Raising a lower bound a few Pauli strings at a time: one C–N σ bond and two lone pairs of N-methylformamide with its C1–N–C3–O dihedral at 30°

N-methylformamide (C₂H₅NO, SMILES CNC=O, with its heavy atoms numbered from the left), turned about its N–C3 bond so that the dihedral C1–N–C3–O is 30° (from 180°). Bond lengths in Å: N–C3 1.34. We keep 6 electrons in 4 localized RHF/6-31G* orbitals, and freeze the other 26. Filled in the mean field: 1 = σ(N–C3), 2 = p(O), 3 = p(N). Empty: 4 = σ*(N–C3).

Let a_p and b_p remove an up and a down electron from orbital p, and E_pq = a_p†a_q + b_p†b_q. Then H = Σ h_pq E_pq + ½ Σ (pq|rs) (E_pq E_rs − δ_qr E_ps) is defined by these rounded integrals, with h_pq = h_qp and (pq|rs) = (qp|rs) = (rs|pq). Any others are set to zero. That can drop small repulsion integrals. With that and the rounding, this H is only a model of the active space. Energies are in millihartree.
h11 = −3505, h22 = −2319, h33 = −2661, h44 = −2185, h12 = 41, h13 = 22, h14 = −152, h23 = −15, h24 = −78, h34 = −8
(11|11) = 818, (11|22) = 308, (11|33) = 577, (11|44) = 711, (22|22) = 736, (22|33) = 249, (22|44) = 351, (33|33) = 606, (33|44) = 527, (44|44) = 686
(12|12) = 4, (13|13) = 63, (14|14) = 161, (24|24) = 26, (34|34) = 27
(11|12) = 16, (11|14) = 51, (11|24) = 52, (11|34) = 3, (22|12) = −13, (22|13) = −9, (22|14) = −46, (22|24) = −76, (33|12) = 18, (33|14) = 108, (33|24) = 37, (44|12) = 7, (44|14) = 15, (44|24) = 43
(12|14) = 20, (13|23) = 4, (13|34) = 24, (14|24) = 7, (23|34) = 4

Number the spin orbitals so that c_p = a_p and c_(p+4) = b_p. The Jordan–Wigner transformation gives each a qubit, with c_j = Z_1⋯Z_(j−1)(X_j + iY_j)/2, so that its occupation is (1 − Z_j)/2. Then H is the average of this sum and its image under the exchange of up and down, j ↔ j + 4:
−7376 + 1614 Z1 + 1058 Z2 + 1050 Z3 + 360 Z4 + 62 Y1Y2 + 62 X1X2 − 15 Y2Y3 − 15 X2X3 − 5 Y3Y4 − 5 X3X4 + 152 Z1Z2 + 257 Z1Z3 + 275 Z1Z4 + 204.5 Z1Z5 + 154 Z1Z6 + 288.5 Z1Z7 + 355.5 Z1Z8 + 4.5 Y1Y3 + 4.5 X1X3 + 124.5 Z2Z3 + 162.5 Z2Z4 + 184 Z2Z6 + 124.5 Z2Z7 + 175.5 Z2Z8 − 16.5 Y2Y4 − 16.5 X2X4 + 250 Z3Z4 + 151.5 Z3Z7 + 263.5 Z3Z8 + 171.5 Z4Z8 + 13 Y1Z2Y3 + 13 X1Z2X3 − 17.5 Y2Z3Y4 − 17.5 X2Z3X4 − 1.5 Z1Y3Y4 − 1.5 Z1X3X4 − 8 Y1Y2Z5 − 8 X1X2Z5 − 1.5 Z1Y7Y8 − 1.5 Z1X7X8 + 23 Y1Z3Y4 − 7 Y1Y2Z3 + 6.5 Y1Y2Z6 − 9 Y1Y2Z7 − 3.5 Y1Y2Z8 − 42 Y1Z2Y4 + 23 X1Z3X4 − 7 X1X2Z3 + 6.5 X1X2Z6 − 9 X1X2Z7 − 3.5 X1X2Z8 − 42 X1Z2X4 − 69 Y1Z2Z3Y4 − 69 X1Z2Z3X4 − 16 Z1Y2Z3Y4 − 16 Z1X2Z3X4 − 26 Z1Y6Z7Y8 − 26 Z1X6Z7X8 + Y1Y2Y5Y6 + 2 Y1Y2X5X6 + 4.5 Y1Z2Y3Z6 + X1X2X5X6 + 4.5 X1Z2X3Z6 + 38 Y2Z3Y4Z6 + 38 X2Z3X4Z6 + 2 Y2Y3Y7Y8 + 2 Y2Y3X7X8 − 18.5 Y2Z3Y4Z7 − 21.5 Y2Z3Y4Z8 + 2 X2X3Y7Y8 + 2 X2X3X7X8 − 18.5 X2Z3X4Z7 − 21.5 X2Z3X4Z8 + 6.75 Y3Y4Y7Y8 + 13.5 Y3Y4X7X8 + 6.75 X3X4X7X8 − 25.5 Y1Z2Z3Y4Z5 − 25.5 X1Z2Z3X4Z5 + 2 Y1Z2Y3Y6Y7 + 2 Y1Z2Y3X6X7 + 12 Y1Z2Y3Y7Y8 + 12 Y1Z2Y3X7X8 + 23 Y1Z2Z3Y4Z6 − 54 Y1Z2Z3Y4Z7 − 7.5 Y1Z2Z3Y4Z8 + 2 X1Z2X3Y6Y7 + 2 X1Z2X3X6X7 + 12 X1Z2X3Y7Y8 + 12 X1Z2X3X7X8 + 23 X1Z2Z3X4Z6 − 54 X1Z2Z3X4Z7 − 7.5 X1Z2Z3X4Z8 + 10 Y1Z2Z3Y4Y5Y6 + 10 X1Z2Z3X4Y5Y6 + 15.75 Y1Z2Y3Y5Z6Y7 + 31.5 Y1Z2Y3X5Z6X7 + 10 Y1Z2Z3Y4X5X6 + 10 X1Z2Z3X4X5X6 + 15.75 X1Z2X3X5Z6X7 + 6.5 Y2Z3Y4Y6Z7Y8 + 13 Y2Z3Y4X6Z7X8 + 6.5 X2Z3X4X6Z7X8 + 3.5 Y1Z2Z3Y4Y6Z7Y8 + 3.5 Y1Z2Z3Y4X6Z7X8 + 3.5 X1Z2Z3X4Y6Z7Y8 + 3.5 X1Z2Z3X4X6Z7X8 + 40.25 Y1Z2Z3Y4Y5Z6Z7Y8 + 80.5 Y1Z2Z3Y4X5Z6Z7X8 + 40.25 X1Z2Z3X4X5Z6Z7X8

E₀ is the lowest energy of this finite-basis H for N↑ = 3 up and N↓ = 3 down electrons. ⟨H⟩ is linear in the moments, the expectation values of Pauli strings. As H is real, we can take the state to be real. Then strings with an odd number of Y's have moment zero, and so do those that change N↑ by an odd number. We also average the state over the exchange, so that images have the same moment. Minimizing ⟨H⟩ over all values of the moments that meet a chosen set of necessary conditions is a semidefinite program, and gives a lower bound (the moment or sum-of-squares hierarchy, or bootstrap).

The conditions that we impose are:
- Box bounds: every moment is within ±1.
- The square O†O has ⟨O†O⟩ ≥ 0 for every real combination O of the operators in a chosen basis, so that their moment matrix ⟨A†B⟩ is positive semidefinite. The basis can hold 1 and any string that is quadratic in the fermions: a single Z, or X or Y on each of two qubits with Z's between them, times i if it has one Y. The matrix has two blocks: mixed, for those that change N↑ by one, and same-spin, for the others. A moment enters the program when it first appears in H or in a condition, so a larger basis can bring new unknowns. So we test a candidate on the known part of its matrix, leaving out the operators whose products with it are new moments.
- Sum rules: ⟨(2N↑ − 6)P⟩ = ⟨(2N↓ − 6)P⟩ = 0 for every operator P that the basis can hold, where 2N↑ = 4 − Z1 − Z2 − Z3 − Z4 and 2N↓ = 4 − Z5 − Z6 − Z7 − Z8.

This H is small enough to diagonalize, so we do that first. To make a trial state, we take the main kets of the exact lowest state, and optimize and round their amplitudes. This trial state, which we don't normalize, gives an upper bound. Its kets give the qubits in order, with Z = 1 on 0 and Z = −1 on 1.
ψ = 200|11101110⟩ − 13|01110111⟩ − 3|11011101⟩ − 2|10111011⟩ + |01111011⟩ + |10110111⟩
Its energy is U ≈ −10418.980, and its correlation energy, counted from its first ket, is 11.0. By the gap we mean U minus the lower bound, and by a gain or loss a rise or fall of the lower bound. We also use E₀ to judge our progress and decide when to stop.

We start with these operators in the basis:
Block same-spin: all but iY5X6, Y5Y6, iY5Z6X7, Y5Z6Y7, iY5Z6Z7X8, Y5Z6Z7Y8, X5X6, iX5Y6, X5Z6X7, iX5Z6Y7, X5Z6Z7X8, iX5Z6Z7Y8, iY6X7, Y6Y7, iY6Z7X8, Y6Z7Y8, X6X7, iX6Y7, X6Z7X8, iX6Z7Y8, iY7X8, Y7Y8, X7X8 and iX7Y8
The bound is then −10807.

At each step we look for single operators or small groups that would rule out the current minimizer, and shortlist them, mainly by cheap estimates that use ψ. We try each candidate by solving again, and keep the one that raises the bound most per operator. Those that we show or work through are picked afterwards: the winner, and a sample that favours large gains and violations. Choices are made before rounding, and ties or very near ties are broken arbitrarily. Gains, losses and computed bounds follow from the rounded gaps, so a very small gain or loss shows as zero. Moments, matrix entries, weights and other diagnostics are each rounded from unrounded values, so they can disagree in the last digits, or show as zero when small. Numbers are computed in floating point unless they are called proved. Proved bounds are rounded outwards, and the windows between them come from the printed numbers, as do percentages. By the minimizer we mean the optimal moments, taken near their analytic centre if they aren't unique.

The dual solution is a certificate: it writes ⟨H⟩ as the bound plus nonnegative terms, such as weighted squares. A term's slack is its value in ψ, so the slacks add up to the gap and show where the bound, or ψ, falls short. In a tight certificate, an operator's square can therefore have a large weight only if the operator nearly annihilates ψ. A certificate's split into squares isn't unique, so squares that we quote in different places can come from different splits.

Step 1. The gap is 388. We try 18 candidates, and show 10.
(a) The minimizer has ⟨Y2Y3Y7Y8⟩ = −1 (0.00 in ψ; coefficient 2 in ⟨H⟩, counting every term with this moment), ⟨X2X3Y7Y8⟩ = −1 (0.00 in ψ; coefficient 2 in ⟨H⟩) and ⟨Z2Z3⟩ = 1. For O = Y2Y3 + X2X3 + Y7Y8,
⟨O†O⟩ = 3 − 2⟨Z2Z3⟩ + 2⟨Y2Y3Y7Y8⟩ + 2⟨X2X3Y7Y8⟩ = 3.00 − 2.00 − 2.00 − 2.00 = −3.00, against 1.0 in ψ.
Adding Y7Y8 would bring in 6 new moments, and constrain ⟨Y3Y4X7X8⟩, ⟨Y1Z2Y3Y7Y8⟩, ⟨X1Z2X3Y7Y8⟩, ⟨Y3Y4Y7Y8⟩ and 2 more, whose box-bound terms have slack 13 + 12 + 12 + 7 + 4 = 48. It gains 48.
(b) The minimizer has ⟨Y1Z2Z3Y4Y5Y6⟩ = −1 (0.00 in ψ; coefficient 10 in ⟨H⟩), ⟨Y1Z2Z3Y4X5X6⟩ = −1 (0.00 in ψ; coefficient 10 in ⟨H⟩) and ⟨Z1Z2⟩ = 1. For O = Y1Y2 + X1X2 + Y5Z6Z7Y8,
⟨O†O⟩ = 3 − 2⟨Z1Z2⟩ + 2⟨Y1Z2Z3Y4Y5Y6⟩ + 2⟨Y1Z2Z3Y4X5X6⟩ = 3.00 − 2.00 − 2.00 − 2.00 = −3.00, against 1.0 in ψ.
Adding Y5Z6Z7Y8 would bring in 6 new moments, and constrain ⟨Y1Z2Z3Y4X5Z6Z7X8⟩, ⟨Y1Z2Z3Y4Y5Z6Z7Y8⟩, ⟨Y1Z2Z3Y4Y5Y6⟩, ⟨Y1Z2Z3Y4X5X6⟩ and 2 more, whose box-bound terms have slack 70 + 35 + 10 + 10 + 7 = 132. It gains 141.
Gains from other candidates: Y5Z6Y7, X5Z6X7 and X6X7 → 123; Y5Z6Y7, X5Z6X7 and Y7Y8 → 143; X5X6 → 23; X5Z6Z7X8 → 141; Y6Y7 and X6X7 → 16; Y6Z7Y8 → 26; X7X8 → 48; Y1Z2Z3Z4Y5, iY3Z4Z5Z6X7 and X3Z4Z5Z6X7 → 31.
We keep Y5Z6Z7Y8.

Step 2. The gap is 246.6. We try 21 candidates, and show 7.
Terms with most slack, taking at most one from each block: 40(1 + ⟨X1Z2Z3X4X5Z6Z7X8⟩) has 35; 32(1 + ⟨Y1Z2Y3X5Z6X7⟩) has 32; 16(1 + ⟨Y1Z2Y3Y5Z6Y7⟩) has 16.
(a) The minimizer has ⟨Y1Z2Y3Y5Z6Y7⟩ = −1 (0.00 in ψ; coefficient 15.75 in ⟨H⟩), ⟨Y1Z2Y3X5Z6X7⟩ = −1 (0.00 in ψ; coefficient 31.5 in ⟨H⟩), ⟨Y1Z2Y3X7X8⟩ = −1 (0.00 in ψ; coefficient 12 in ⟨H⟩), ⟨Z1Z3⟩ = 0.99 and ⟨X1Z2X4⟩ = 0.00. For O = Y1Z2Y3 + 0.9 Y5Z6Y7 + 0.9 X5Z6X7 + 0.5 X7X8,
⟨O†O⟩ = 2.87 + 1.8⟨Y1Z2Y3Y5Z6Y7⟩ + 1.8⟨Y1Z2Y3X5Z6X7⟩ + ⟨Y1Z2Y3X7X8⟩ − 1.62⟨Z1Z3⟩ + 0.9⟨X1Z2X4⟩ = 2.87 − 1.80 − 1.80 − 1.00 − 1.60 + 0.00 = −3.33, against 1.3 in ψ.
Adding Y5Z6Y7, X5Z6X7 and X7X8 would bring in 15 new moments, and constrain ⟨Y1Z2Y3X5Z6X7⟩, ⟨Y1Z2Y3Y5Z6Y7⟩, ⟨X1Z2X3X5Z6X7⟩, ⟨Y3Y4X7X8⟩ and 11 more, whose box-bound terms have slack 32 + 16 + 16 + 13 + 67 = 144. They gain 142.8, and separately they gain 73.5, 73.5 and 47.5.
(b) The minimizer has ⟨Y1Z2Y3Y6Y7⟩ = −1 (0.00 in ψ; coefficient 2 in ⟨H⟩), ⟨Y1Z2Y3X6X7⟩ = −1 (0.00 in ψ; coefficient 2 in ⟨H⟩) and ⟨Z2Z3⟩ = 1.00. For O = Y2Y3 + X2X3 + Y5Z6Y7,
⟨O†O⟩ = 3 − 2⟨Z2Z3⟩ + 2⟨Y1Z2Y3Y6Y7⟩ + 2⟨Y1Z2Y3X6X7⟩ = 3.00 − 2.00 − 2.00 − 2.00 = −3.00, against 1.0 in ψ.
Adding Y5Z6Y7 would bring in 5 new moments, and constrain ⟨Y1Z2Y3X5Z6X7⟩, ⟨Y1Z2Y3Y5Z6Y7⟩, ⟨Y1Z2Y3Y7Y8⟩, ⟨Y1Z2Y3X7X8⟩ and 2 more, whose box-bound terms have slack 32 + 16 + 12 + 12 + 4 = 76. It gains 73.5.
Gains from other candidates: X5Z6X7 → 73.5; X5Z6Z7X8 → 62.2; Y7Y8 → 47.5; X7X8 → 47.5; iX1Z2Z3Z4Z5Z6Y7, iY3Z4X5 and X3Z4X5 → 30.6.
We keep Y5Z6Y7.

In tables, O combines the new operators, and perhaps some already in the basis, so that its square has a negative average at the minimizer.

Step 3. The gap is 173.1. We try 21 candidates, and show 7.
Terms with most slack: 40(1 + ⟨X1Z2Z3X4X5Z6Z7X8⟩) has 35; 16(1 + ⟨X1Z2X3X5Z6X7⟩) has 16.
The off-diagonal moments that lower the minimizer's energy most, relative to ψ, are ⟨X1Z2Z3X4X5Z6Z7X8⟩ = −1 (−0.13 in ψ; coefficient 40.25 in ⟨H⟩), ⟨X1Z2X3X5Z6X7⟩ = −1 (0.00 in ψ; coefficient 15.75 in ⟨H⟩) and ⟨Y3Y4X7X8⟩ = −1 (−0.03 in ψ; coefficient 13.5 in ⟨H⟩).
The minimizer has ⟨X1Z2X3Y6Y7⟩ = −1 (0.00 in ψ; coefficient 2 in ⟨H⟩), ⟨Y2Y3Y7Y8⟩ = −1 (0.00 in ψ; coefficient 2 in ⟨H⟩), ⟨Z1Z3⟩ = 0.99, ⟨Y1Z2Y4⟩ = 0.00 and ⟨Y1Z2Y3Y6Y7⟩ = −0.01. For O = X1Z2X3 + Y6Y7 + 0.6 Y1Z2Y3 + 0.6 Y3Y4,
⟨O†O⟩ = 2.72 + 2⟨X1Z2X3Y6Y7⟩ − 1.2⟨Z1Z3⟩ + 1.2⟨Y1Z2Y3Y6Y7⟩ + 1.2⟨Y2Y3Y7Y8⟩ + 0.72⟨Y1Z2Y4⟩ = 2.72 − 2.00 − 1.19 − 0.01 − 1.20 + 0.00 = −1.68, against 1.5 in ψ.
Adding Y6Y7 would bring in 7 new moments, and constrain ⟨X1Z2X3Y6Y7⟩, ⟨Y2Y3Y7Y8⟩ and ⟨Y2Y3X7X8⟩, whose box-bound terms have slack 2 + 2 + 2 = 6. It gains 6.0.
Other candidates:
add | O | ⟨O†O⟩ | in ψ | gain
Y5Y6 | Y1Y2 + X1X2 + Y5Y6 | −3.0 | 1.0 | 13.0
Y5Y6, X5X6, X5Z6Z7X8 | Y1Y2 + X1X2 + 0.9 Y5Y6 + 0.9 X5X6 + 0.6 X5Z6Z7X8 | −9.2 | 0.40 | 66.1
X5Z6X7 | Y2Y3 + X2X3 + X5Z6X7 | −3.0 | 1.0 | 45.5
X5Z6Z7X8 | Y1Y2 + X1X2 + X5Z6Z7X8 | −3.0 | 1.0 | 62.1
X7X8 | Y2Y3 + X2X3 + X7X8 | −3.0 | 1.0 | 35.3
X1Z2Z3Z4Z5Z6X7, Y3Z4Y5, iX3Z4Y5 | Y3Z4Y5 − 0.7 X1Z2Z3Z4Z5Z6X7 + 0.7 iX3Z4Y5 | −0.82 | 0.58 | 14.6
We keep X5Z6Z7X8.

Step 4. The gap is 111.0. We try 21 candidates, and show 7.
(a) The minimizer has ⟨X1Z2X3Y6Y7⟩ = −1 (0.00 in ψ; coefficient 2 in ⟨H⟩), ⟨X1Z2X3X6X7⟩ = −1 (0.00 in ψ; coefficient 2 in ⟨H⟩) and ⟨Z2Z3⟩ = 1.00. For O = Y2Y3 + X2X3 + X5Z6X7,
⟨O†O⟩ = 3 − 2⟨Z2Z3⟩ + 2⟨X1Z2X3Y6Y7⟩ + 2⟨X1Z2X3X6X7⟩ = 3.00 − 2.00 − 2.00 − 2.00 = −3.00, against 1.0 in ψ.
Adding X5Z6X7 would bring in 4 new moments, and constrain ⟨X1Z2X3X5Z6X7⟩, ⟨X1Z2X3Y7Y8⟩, ⟨X1Z2X3X7X8⟩, ⟨X1Z2X3Y6Y7⟩ and ⟨X1Z2X3X6X7⟩, whose box-bound terms have slack 16 + 12 + 12 + 2 + 2 = 44. It gains 45.6.
(b) The minimizer has ⟨Y2Y3X7X8⟩ = −1 (0.00 in ψ; coefficient 2 in ⟨H⟩) and ⟨X2X3X7X8⟩ = −1 (0.00 in ψ; coefficient 2 in ⟨H⟩). For O = Y2Y3 + X2X3 + X7X8,
⟨O†O⟩ = 3 − 2⟨Z2Z3⟩ + 2⟨Y2Y3X7X8⟩ + 2⟨X2X3X7X8⟩ = 3.00 − 2.00 − 2.00 − 2.00 = −3.00, against 1.0 in ψ.
Adding X7X8 would bring in 4 new moments, and constrain ⟨Y3Y4X7X8⟩, ⟨X1Z2X3X7X8⟩, ⟨X3X4X7X8⟩, ⟨Y2Y3X7X8⟩ and ⟨X2X3X7X8⟩, whose box-bound terms have slack 13 + 12 + 7 + 2 + 2 = 36. It gains 35.2.
Gains from other candidates: Y5Y6 and X5X6 → 4.0; Y6Z7Y8 → 19.3; X6X7 → 6.0; Y7Y8 → 35.2; X1Z2Z3Z4Z5Z6X7, Y3Z4Y5 and iX3Z4Y5 → 14.6.
We keep X5Z6X7.

Step 5. The gap is 65.4. We try 17 candidates.
Off the diagonal, the energy is lowered most by ⟨Y3Y4X7X8⟩ = −1 (−0.03 in ψ; coefficient 13.5 in ⟨H⟩), ⟨Y2Z3Y4X6Z7X8⟩ = −1 (−0.02 in ψ; coefficient 13 in ⟨H⟩) and ⟨Y3Y4Y7Y8⟩ = −1 (−0.03 in ψ; coefficient 6.75 in ⟨H⟩).
As a check, we then solve for each operator not yet in block same-spin, with these gains: iY5X6 → 0.0; Y5Y6 → 3.0; iY5Z6X7 → 0.0; iY5Z6Z7X8 → 0.2; X5X6 → 3.0; iX5Y6 → 0.0; iX5Z6Y7 → 0.0; iX5Z6Z7Y8 → 0.2; iY6X7 → 0.0; Y6Y7 → 4.0; iY6Z7X8 → 0.0; Y6Z7Y8 → 19.3; X6X7 → 4.0; iX6Y7 → 0.0; X6Z7X8 → 19.3; iX6Z7Y8 → 0.0; iY7X8 → 0.0; Y7Y8 → 23.8; X7X8 → 23.8; iX7Y8 → 0.0.
The best of these is also the best of our candidates. We keep Y7Y8.

Step 6. The gap is 41.6. We try 17 candidates, and show 9.
Terms with most slack: 13(1 + ⟨Y2Z3Y4X6Z7X8⟩) has 13; 6.8(1 + ⟨X3X4X7X8⟩) has 7; 6.5(1 + ⟨Y2Z3Y4Y6Z7Y8⟩) has 6.
(a) The minimizer has ⟨Y2Y3X7X8⟩ = −1 (0.00 in ψ; coefficient 2 in ⟨H⟩), ⟨X2X3X7X8⟩ = −1 (0.00 in ψ; coefficient 2 in ⟨H⟩) and ⟨Z2Z3⟩ = 1.00. For O = Y2Y3 + X2X3 + X7X8,
⟨O†O⟩ = 3 − 2⟨Z2Z3⟩ + 2⟨Y2Y3X7X8⟩ + 2⟨X2X3X7X8⟩ = 3.00 − 2.00 − 2.00 − 2.00 = −3.00, against 1.0 in ψ.
Adding X7X8 would bring in 4 new moments, and constrain ⟨X3X4X7X8⟩, ⟨Y2Y3X7X8⟩ and ⟨X2X3X7X8⟩, whose box-bound terms have slack 6.5 + 2.0 + 2.0 = 10.5. It gains 10.4.
(b) The minimizer has ⟨Y2Z3Y4X6Z7X8⟩ = −1 (−0.02 in ψ; coefficient 13 in ⟨H⟩) and ⟨Z2⟩ = −1.00. For O = X2Z3X4 − 0.7 iY2Z3X4 + 0.7 Y6Z7Y8,
⟨O†O⟩ = 1.98 + 1.4⟨Z2⟩ + 1.4⟨Y2Z3Y4X6Z7X8⟩ = 1.98 − 1.40 − 1.40 = −0.82, against 0.55 in ψ.
Adding Y6Z7Y8 would bring in 5 new moments, and constrain ⟨Y2Z3Y4X6Z7X8⟩ and ⟨Y2Z3Y4Y6Z7Y8⟩, whose box-bound terms have slack 12.7 + 6.4 = 19.1. It gains 19.2.
Gains from other candidates: Y5Y6 and X5X6 → 4.0; X5X6 → 3.0; Y6Y7 → 2.0; X6X7 → 2.0; X6Z7X8 → 19.2; Y2Z3Z4Z5Z6Y7, X3Z4Z5Z6Z7X8 and Y4Z5Z6Y7 → 1.7; iY2Z3Z4Z5Z6Z7X8, iX3Z4Z5Z6Y7 and iY4Z5Z6Z7X8 → 1.7.
We keep Y6Z7Y8.

Step 7. The gap is 22.36. We try 18 candidates, and show 7.
(a) The minimizer has ⟨Y2Y3X7X8⟩ = −1 (0.00 in ψ; coefficient 2 in ⟨H⟩), ⟨X2X3X7X8⟩ = −1 (0.00 in ψ; coefficient 2 in ⟨H⟩) and ⟨Z2Z3⟩ = 1.00. For O = Y2Y3 + X2X3 + X7X8,
⟨O†O⟩ = 3 − 2⟨Z2Z3⟩ + 2⟨Y2Y3X7X8⟩ + 2⟨X2X3X7X8⟩ = 3.00 − 2.00 − 2.00 − 2.00 = −3.00, against 1.0 in ψ.
Adding X7X8 would bring in the new moments ⟨Y1Y2X7X8⟩, ⟨X1X2X7X8⟩ and ⟨X2Z3X4X7X8⟩, and constrain ⟨X3X4X7X8⟩, ⟨Y2Y3X7X8⟩ and ⟨X2X3X7X8⟩, whose box-bound terms have slack 6.5 + 2.0 + 2.0 = 10.5. It gains 10.44.
(b) The minimizer has ⟨Z3⟩ = −1.00. For O = Y3Z4Z5Z6Y7 − 0.7 X2Z3Z4Z5Z6Z7X8 + 0.7 iX3Z4Z5Z6Y7,
⟨O†O⟩ = 1.98 + 1.4⟨X2X3X7X8⟩ + 1.4⟨Z3⟩ = 1.98 − 1.40 − 1.40 = −0.82, against 0.58 in ψ.
Adding X2Z3Z4Z5Z6Z7X8, Y3Z4Z5Z6Y7 and iX3Z4Z5Z6Y7 would constrain ⟨X2X3X7X8⟩, whose box-bound term has slack 2.0. They gain 1.92.
Gains from other candidates: Y5Y6 and X5X6 → 4.07; Y6Y7 and X6X7 → 4.01; X6X7 → 1.99; X6Z7X8 → 6.21; iY2Z3Z4Z5Z6Z7X8, iX3Z4Z5Z6Y7 and iY4Z5Z6Z7X8 → 1.71.
We keep X7X8.

Step 8. The gap is 11.92. We try 19 candidates, and show 5.
Terms with most slack: 6.5(1 + ⟨X2Z3X4X6Z7X8⟩) has 6.4; 2.0(1 + ⟨Y1Y2X5X6⟩) has 2.0.
(a) The minimizer has ⟨X2Z3X4X6Z7X8⟩ = −1 (−0.02 in ψ; coefficient 6.5 in ⟨H⟩) and ⟨Z2⟩ = −1.00. For O = X2Z3Z4Z5Z6Z7X8 − 0.7 iY2Z3Z4Z5Z6Z7X8 − 0.7 Y4Z5Y6,
⟨O†O⟩ = 1.98 + 1.4⟨Z2⟩ + 1.4⟨X2Z3X4X6Z7X8⟩ = 1.98 − 1.40 − 1.40 = −0.82, against 0.55 in ψ.
Adding iY2Z3Z4Z5Z6Z7X8, X2Z3Z4Z5Z6Z7X8 and Y4Z5Y6 would constrain ⟨X2Z3X4X6Z7X8⟩, whose box-bound term has slack 6.4. They gain 6.18.
(b) For O = X2Z3X4 − 0.7 iY2Z3X4 + 0.7 X6Z7X8,
⟨O†O⟩ = 1.98 + 1.4⟨Z2⟩ + 1.4⟨X2Z3X4X6Z7X8⟩ = 1.98 − 1.40 − 1.40 = −0.82, against 0.55 in ψ.
Adding X6Z7X8 would bring in 4 new moments, and constrain ⟨X2Z3X4X6Z7X8⟩, whose box-bound term has slack 6.4. It gains 6.20.
Gains from other candidates: Y5Y6 → 2.96; Y5Y6 and X5X6 → 4.07; Y2Z3Z4Z5Y6, iX2Z3Z4Z5Y6 and iY4Z5Z6Z7X8 → 6.18.
We keep X6Z7X8.

Step 9. The gap is 5.72. We try 18 candidates, and show 7.
Terms with most slack: 2.0(1 + ⟨Y1Y2X5X6⟩) has 2.0; 1.0(1 + ⟨Y1Y2Y5Y6⟩) has 1.0.
(a) The minimizer has ⟨Y1Y2X5X6⟩ = −1 (0.00 in ψ; coefficient 2 in ⟨H⟩) and ⟨Z2⟩ = −1.00. For O = Y2Z3Z4Z5Y6 − 0.7 X1Z2Z3Z4X5 + 0.7 iY2Z3Z4Z5X6,
⟨O†O⟩ = 1.98 + 1.4⟨Y1Y2X5X6⟩ + 1.4⟨Z2⟩ = 1.98 − 1.40 − 1.40 = −0.82, against 0.58 in ψ.
Adding X1Z2Z3Z4X5, iY2Z3Z4Z5X6 and Y2Z3Z4Z5Y6 would constrain ⟨Y1Y2X5X6⟩, whose box-bound term has slack 2.0. They gain 1.88.
(b) The minimizer has ⟨Y1Y2Y5Y6⟩ = −1 (0.00 in ψ; coefficient 1 in ⟨H⟩) and ⟨Z1Z2⟩ = 0.99. For O = Y1Y2 + X1X2 + Y5Y6,
⟨O†O⟩ = 3 − 2⟨Z1Z2⟩ + 2⟨Y1Y2Y5Y6⟩ + 2⟨Y1Y2X5X6⟩ = 3.00 − 1.98 − 2.00 − 2.00 = −2.98, against 1.0 in ψ.
Adding Y5Y6 would bring in the new moments ⟨Y1Y2Y6Y7⟩ and ⟨Y1Y2X6X7⟩, and constrain ⟨Y1Y2X5X6⟩ and ⟨Y1Y2Y5Y6⟩, whose box-bound terms have slack 2.0 + 1.0 = 3.0. It gains 2.96.
Gains from other candidates: Y5Y6 and X5X6 → 4.10; X5X6 → 2.96; iY1Z2Z3Z4Z5X6, Y1Z2Z3Z4Z5Y6 and iX2Z3Z4Y5 → 1.88; X1Z2Z3Z4X5, Y2Z3Z4Z5Y6 and iX2Z3Z4Z5Y6 → 1.88; iX1Z2Z3Z4Z5Y6, iY2Z3Z4X5 and X2Z3Z4X5 → 1.88.
We keep Y5Y6.

Step 10. The gap is 2.764. We try 20 candidates.
Off the diagonal, the energy is lowered most by ⟨X1X2X5X6⟩ = −1 (0.00 in ψ; coefficient 1 in ⟨H⟩), ⟨Y1Z2Z3Y4X5Z6Z7X8⟩ = −0.138 (−0.129 in ψ; coefficient 80.5 in ⟨H⟩), ⟨Y2Z3Y4X6Z7X8⟩ = −0.052 (−0.020 in ψ; coefficient 13 in ⟨H⟩) and ⟨Y1Z2Z3Y4Y5Z6Z7Y8⟩ = −0.138 (−0.129 in ψ; coefficient 40.25 in ⟨H⟩).
As a check, we then solve for each operator not yet in block same-spin, with these gains: iY5X6 → 0.057; iY5Z6X7 → 0.000; iY5Z6Z7X8 → 0.002; X5X6 → 1.140; iX5Y6 → 0.068; iX5Z6Y7 → 0.000; iX5Z6Z7Y8 → 0.002; iY6X7 → 0.000; Y6Y7 → 0.000; iY6Z7X8 → 0.000; X6X7 → 0.000; iX6Y7 → 0.000; iX6Z7Y8 → 0.000; iY7X8 → 0.018; iX7Y8 → 0.018.
The best of these is also the best of our candidates. We keep X5X6.

Step 11. The gap is 1.624. We try 17 candidates, and show 3.
Terms with most slack: the square of Z1 + 0.98 Z5 + 0.68 Z3 + 2.33 + … with weight 42 has 0.73.
Off the diagonal, the energy is lowered most by ⟨Y1Z2Z3Y4X5Z6Z7X8⟩ = −0.138 (−0.129 in ψ; coefficient 80.5 in ⟨H⟩), ⟨Y2Z3Y4X6Z7X8⟩ = −0.048 (−0.020 in ψ; coefficient 13 in ⟨H⟩) and ⟨Y1Z2Z3Y4Y5Z6Z7Y8⟩ = −0.138 (−0.129 in ψ; coefficient 40.25 in ⟨H⟩).
Gains from some candidates: Y6Y7 and X6X7 → 0.027; iY7X8 → 0.017; iX7Y8 → 0.017.
A larger group can help where its members can't. So when progress is slow, we may also add many of a block's operators at once, and repeatedly drop those that the certificate needs least. Of the groups along the way that are small enough for one step (never over 14) and keep over 15% of the gain that the pruning starts with, we take the one that gains most per operator. Blocks that lack fewer than four operators are left out. A dash means that the operators added gain too little to be worth pruning, or that pruning left no such group. In block mixed the pruning starts from only 40 of the missing operators.
block | missing operators | gain from all | group left by pruning | its gain | per operator
same-spin | 14 | 0.027 | – | – | –
mixed | 64 | 1.596 | iY1Z2Z3Z4X5, Y1Z2Z3Z4Y5, X1Z2Z3Z4X5, iX1Z2Z3Z4Y5 | 0.318 | 0.080
We keep iY1Z2Z3Z4X5, Y1Z2Z3Z4Y5, X1Z2Z3Z4X5 and iX1Z2Z3Z4Y5.

Step 12. The gap is 1.306. We try 30 candidates, and show 6.
add | O | ⟨O†O⟩ | in ψ | gain
iY7X8 | iY7X8 − X7X8 − 0.9 Y2Y3 − 0.9 X2X3 | −0.020 | 0.0020 | 0.019
iX7Y8 | Y7Y8 + iX7Y8 + 0.9 Y2Y3 + 0.9 X2X3 | −0.020 | 0.0020 | 0.019
iY1Z2Z3Z4Z5X6, Y1Z2Z3Z4Z5Y6 | iY1Z2Z3Z4Z5X6 + Y1Z2Z3Z4Z5Y6 − 0.5 X1Z2Z3Z4X5 + 0.5 iX1Z2Z3Z4Y5 | −0.0041 | 0.0058 | 0.014
iY4Z5Z6Z7X8 | iX1Z2Z3Z4Y5 + 0.5 Y1Z2Z3Z4Y5 − 0.5 X1Z2Z3Z4X5 + 0.1 iY4Z5Z6Z7X8 | −0.0077 | 0.0010 | 0.416
Y4Z5Z6Z7Y8 | X1Z2Z3Z4X5 − 0.5 iY1Z2Z3Z4X5 − 0.5 iX1Z2Z3Z4Y5 − 0.1 Y4Z5Z6Z7Y8 | −0.0077 | 0.0010 | 0.416
iX4Z5Z6Z7Y8 | iY1Z2Z3Z4X5 + 0.5 Y1Z2Z3Z4Y5 − 0.5 X1Z2Z3Z4X5 + 0.1 iX4Z5Z6Z7Y8 | −0.0077 | 0.0010 | 0.416
We keep iY4Z5Z6Z7X8.

Steps 13 and 14, showing only what we keep:
step | gap | add | O | ⟨O†O⟩ | in ψ | gain
13 | 0.890 | Y3Z4Z5Z6Y7, iX3Z4Z5Z6Y7 | iY1Z2Z3Z4X5 − X1Z2Z3Z4X5 + Y3Z4Z5Z6Y7 + iX3Z4Z5Z6Y7 + 0.2 iY4Z5Z6Z7X8 | −0.023 | 0.0019 | 0.316
14 | 0.574 | Y2Z3Z4Z5Y6, X2Z3Z4Z5X6, iX2Z3Z4Z5Y6 | iX2Z3Z4Z5Y6 + 0.5 Y2Z3Z4Z5Y6 − 0.5 X2Z3Z4Z5X6 + 0.05 iY4Z5Z6Z7X8 | −0.0022 | 0.0010 | 0.327

With 20 operators added, the bound is −10419.227 and the gap is 0.247. We stop here to keep the program small.

Gains from completing one block: same-spin → 0.074; mixed → 0.219.
Putting every allowed operator into the basis would leave a gap of 0.028.

To see which of the first 13 choices still matter, we take each out of the final basis in turn:
operators | gain when added | loss if removed now
Y5Z6Z7Y8 | 141 | 35.8
Y5Z6Y7 | 73.5 | 5.36
X5Z6Z7X8 | 62.1 | 0.005
X5Z6X7 | 45.6 | 20.98
Y7Y8 | 23.8 | 10.52
Y6Z7Y8 | 19.2 | 6.36
X7X8 | 10.44 | 3.98
X6Z7X8 | 6.20 | 0.131
Y5Y6 | 2.96 | 0.058
X5X6 | 1.140 | 1.055
iY1Z2Z3Z4X5, Y1Z2Z3Z4Y5, X1Z2Z3Z4X5, iX1Z2Z3Z4Y5 | 0.318 | 1.064
iY4Z5Z6Z7X8 | 0.416 | 1.059
Y3Z4Z5Z6Y7, iX3Z4Z5Z6Y7 | 0.316 | 0.319

The sum-of-squares certificate for the conditions that we chose, rounded to rational numbers and verified in exact arithmetic, proves E₀ ≥ −10419.228. These are some of its main squares:
weight | operator | slack
390 | iX2Z3Z4Z5Y6 + 0.5 Y2Z3Z4Z5Y6 − 0.5 X2Z3Z4Z5X6 + … | 0.024
191 | iX1Z2Z3Z4Y5 + 0.46 Y1Z2Z3Z4Y5 − 0.46 X1Z2Z3Z4X5 + 0.12 iY4Z5Z6Z7X8 + … | 0.012
60 | iX3Z4Z5Z6Y7 + Y3Z4Z5Z6Y7 + 0.34 iY1Z2Z3Z4X5 − 0.33 X1Z2Z3Z4X5 + … | 0.001
0.18 | Y1Z2Z3Z4Y5 + X1Z2Z3Z4X5 − 0.91 Y2Z3Z4Z5Y6 − 0.91 X2Z3Z4Z5X6 | 0.0001
To see why iX2Z3Z4Z5Y6 and Y2Z3Z4Z5Y6 go together, note that iX2Z3Z4Z5Y6|11101110⟩ = −Y2Z3Z4Z5Y6|11101110⟩. So this ket of ψ is annihilated by iX2Z3Z4Z5Y6 + Y2Z3Z4Z5Y6. Its square averages to less than 0.001 in ψ, against 1.0 for iX2Z3Z4Z5Y6 alone.
Note that iX1Z2Z3Z4Y5|11101110⟩ = −Y1Z2Z3Z4Y5|11101110⟩. So this ket of ψ is annihilated by iX1Z2Z3Z4Y5 + Y1Z2Z3Z4Y5. Its square averages to 0.017 in ψ, against 1.0 for iX1Z2Z3Z4Y5 alone.
Note that iX3Z4Z5Z6Y7|11101110⟩ = −Y3Z4Z5Z6Y7|11101110⟩. So this ket of ψ is annihilated by iX3Z4Z5Z6Y7 + Y3Z4Z5Z6Y7. Its square averages to 0.001 in ψ, against 1.0 for iX3Z4Z5Z6Y7 alone.

With the trial state, we have proved −10419.228 ≤ E₀ ≤ −10418.980, a window of 0.248, or 2.3% of ψ's correlation energy. Our earlier diagonalization gave E₀ ≈ −10419.008, so the lower bound is off by 0.220 and the upper by 0.028.